Delsarte–Yudin and Cohn–Woo three-point bounds for 41 particles on the sphere S⁴ with the Coulomb repulsion 1/r

N = 41 classical particles lie on the unit sphere in ℝ⁵, and r is the chord between two. The energy E sums 1/r over all 820 pairs, and E₀ is its minimum.

Bounds are rounded outwards (lower ones down, upper ones up). The percentages that pairs and triples leave or close come from the printed bounds.

With t = x·y = 1 − r²/2, a pair has f(t) = 1/(2 − 2t)^(1/2). The zonal polynomials of S⁴ are P₁ = t, P₂ = (5t² − 1)/4, P₃ = (7t³ − 3t)/4, P₄ = (21t⁴ − 14t² + 1)/8, P₅ = (33t⁵ − 30t³ + 5t)/8, P₆ = (429t⁶ − 495t⁴ + 135t² − 5)/64, … By the addition theorem, each structure factor S_k = 1 + (2/41) Σ_pairs P_k(t) is a sum of squares. For h = Σ c_k P_k,
E = 840.5 c₀ − 20.5 h(1) + Σ_pairs (f − h) + 20.5 Σ_(k≥1) c_k S_k,
so E₀ ≥ 840.5 c₀ − 20.5 h(1) if h ≤ f and c₁, c₂, … ≥ 0.

Where should h touch f? The uniform moments are ⟨t^j⟩ = 0, 1/5, 0, 3/35, 0, 1/21, … If S₁ to S_m vanished, a particle's 40 partners would have Σ t^j = 41⟨t^j⟩ − 1 = −1, 36/5, −1, 88/35, −1, 20/21, … up to j = m. Rule m, the Gauss or Radau quadrature for these sums, puts w partners at each root t of a polynomial. As f's derivatives are nonnegative, its Hermite interpolant there is an h ≤ f. Each has c_k ≥ 0, and proves E₀ ≥ 20.5 Σ w f. The last column is the rule's own 1 + Σ w P_(m+1)(t), which no real configuration can make negative. All entries are calculated from the unrounded t and w.
m | polynomial | t (w) | f(t) | lower bound | S_(m+1)
1 | 40t + 1 | −1/40 (40) | 0.6984 | 572.7 | −9.0
2 | (t + 1)(195t − 31) | −1 (6.35), 0.159 (33.65) | 0.5000, 0.7710 | 596.9 | −9.1
3 | 175t² + 20t − 31 | −0.482 (18.49), 0.368 (21.51) | 0.5809, 0.8892 | 612.28 | −3.0
4 | (t + 1)(217t² − 22t − 31) | −1 (1.66), −0.331 (20.86), 0.432 (17.48) | 0.5000, 0.6130, 0.9383 | 615.39 | −2.0
5 | 147t³ + 70t² − 43t − 10 | −0.746 (5.73), −0.196 (19.17), 0.466 (15.1) | 0.5351, 0.6466, 0.9673 | 616.394 | 1.3
At m = 6, the rule has a root outside (−1, 1). Rule 5 has S₇ = 3.7, S₈ = 0.50, S₉ = −0.91, S₁₀ = 1.4, S₁₁ = 1.3. Imposing S_k ≥ 0 up to k = 20 gives 616.476.

For an explicit h of degree 5, round the nodes to −0.75, −0.75, −0.2, −0.2, 0.45, 0.45 (doubled where h is tangent). Calculated unrounded and shown to 6 decimals, f's divided differences are
order 0: 0.534522, 0.534522, 0.645497, 0.645497, 0.953463, 0.953463
order 1: 0.152721, 0.201772, 0.268957, 0.473793, 0.866784
order 2: 0.089185, 0.122154, 0.315132, 0.604602
order 3: 0.059945, 0.160815, 0.445339
order 4: 0.084058, 0.237103
order 5: 0.127538
h = 0.534522 + 0.152721(t + 0.75) + 0.089185(t + 0.75)² + 0.059945(t + 0.75)²(t + 0.2) + 0.084058(t + 0.75)²(t + 0.2)² + 0.127538(t + 0.75)²(t + 0.2)²(t − 0.45)
= 0.706573 + 0.34867t + 0.259505t² + 0.263975t³ + 0.268988t⁴ + 0.127538t⁵
= 0.78153 + 0.492168 P₁ + 0.351064 P₂ + 0.217096 P₃ + 0.102472 P₄ + 0.030918 P₅.
Here f − h = (t + 0.75)²(t + 0.2)²(t − 0.45)² f⁽⁶⁾(ξ)/720 ≥ 0, h(1) = 1.975248 and E₀ ≥ 616.38.

Could real particles follow rule 5? Call its shells A, B, C. The polynomials ℓ_a = Σ ℓ_ak P_k that are 1 on shell a and 0 on the others are 0.1632 − 0.4047 P₁ + 1.1998 P₂, 0.405 − 0.7703 P₁ − 2.1979 P₂, 0.4318 + 1.1751 P₁ + 0.9981 P₂. Sums of their products would be uniform averages, so a pair in shell c, at t, would carry 41 Σ ℓ_ak ℓ_bk P_k(t)/n_k − ℓ_a(1)δ_bc − ℓ_b(1)δ_ac triangles with the other sides a and b, where n_k = 1, 5, 14 counts harmonics. The table uses the unrounded t and ℓ, and takes each triangle on one of its sides.
ab on c | Gram determinant | count
AA on A | −1.5 | 0.053
AB on A | −0.37 | −0.077
AC on A | 0.188 | 4.757
BB on A | 0.31 | 9.402
BC on A | 0.324 | 9.844
CC on A | −0.314 | 0.497
BB on B | 0.87 | 8.04
BC on B | 0.742 | 7.317
CC on B | 0.443 | 4.837
CC on C | 0.551 | 7.768
The count is negative for AB on A. The count is positive, although a negative determinant forbids the triangle, for AA on A and CC on A.

For three distinct particles x, y, z let u = x·y, v = x·z, p = y·z − uv and q = (1 − u²)(1 − v²). The zonal polynomials of the azimuths about x become Q₀ = 1, Q₁ = p, Q₂ = (4p² − q)/3, Q₃ = 2p³ − pq, Q₄ = (16p⁴ − 12p²q + q²)/5, Q₅ = (16p⁵ − 16p³q + 3pq²)/3, … Averaged over triples, M_k[i, j] = 39⟨u^i v^j Q_k⟩ + ⟨u^(i+j) (1 − u²)^k⟩ is positive semidefinite, by the same addition theorem, and the Gram determinant requires q ≥ p². A semidefinite program adds this up to total degree D, and interval arithmetic verifies its bound.
D | moments | nearest shells t (w) with w > 0.06, uncertified | lower bound | seconds
10 | 66 | −0.79 (4.3), −0.38 (7.8), −0.11 (13.3), 0.47 (14.6) | 616.477 | 0.2
12 | 101 | …, −0.4 (7.1), −0.13 (13.7), 0.15 (0.6), 0.47 (14.4), 0.59 (0.1) | 616.491 | 1.4
14 | 146 | …, −0.59 (2.5), −0.32 (8.3), −0.1 (11.2), 0.36 (1.6), 0.48 (13.2) | 616.525 | 4.5
16 | 203 | …, −0.4 (5.1), −0.22 (9.8), −0.03 (5.9), 0.4 (3.4), 0.49 (11.2) | 616.562 | 32

The best of 1000 numerical descents has, numerically, 9 kinds of site, with t from −0.878 to 0.572. Its verified energy gives 616.562 ≤ E₀ ≤ 616.786. Random positions average 656.00, so the correlation energy (the amount that the upper bound saves) is 39.21. Pairs alone leave 0.79% of the correlation energy. Triples close 0.3% of that at D = 10, 4.8% at D = 12, 15.8% at D = 14 and 27.7% at D = 16, leaving 0.57%.

At D = 16 the gain over pairs (uncertified) falls to 89% without M₀, 22% without M₁, 33% without M₂, 42% without M₃, 81% without M₄ and 75% without M₅. It stays above 95% without q ≥ p². These tests don't cover the other constraints. S₁ to S₉ are 0, 0.00036, 0, 0.0041, 0.00065, 1.7, 2.9, 0.59, 0.097 in the relaxed optimum (where 0 means under 10⁻⁴) and 1.9×10⁻⁸, 4.4×10⁻⁵, 0.00067, 0.0074, 0.081, 1.9, 2.5, 0.51, 0.45 in the trial. On the trial, the certificate's slack comes from penalized triangles (24%), M₄ (21%), M₃ (17%), M₅ (15%), M₂ (10%) and smaller terms (13%). No pair's slack can exceed the gap, so interval bounds on it show that a ground state has every r ≥ 0.29.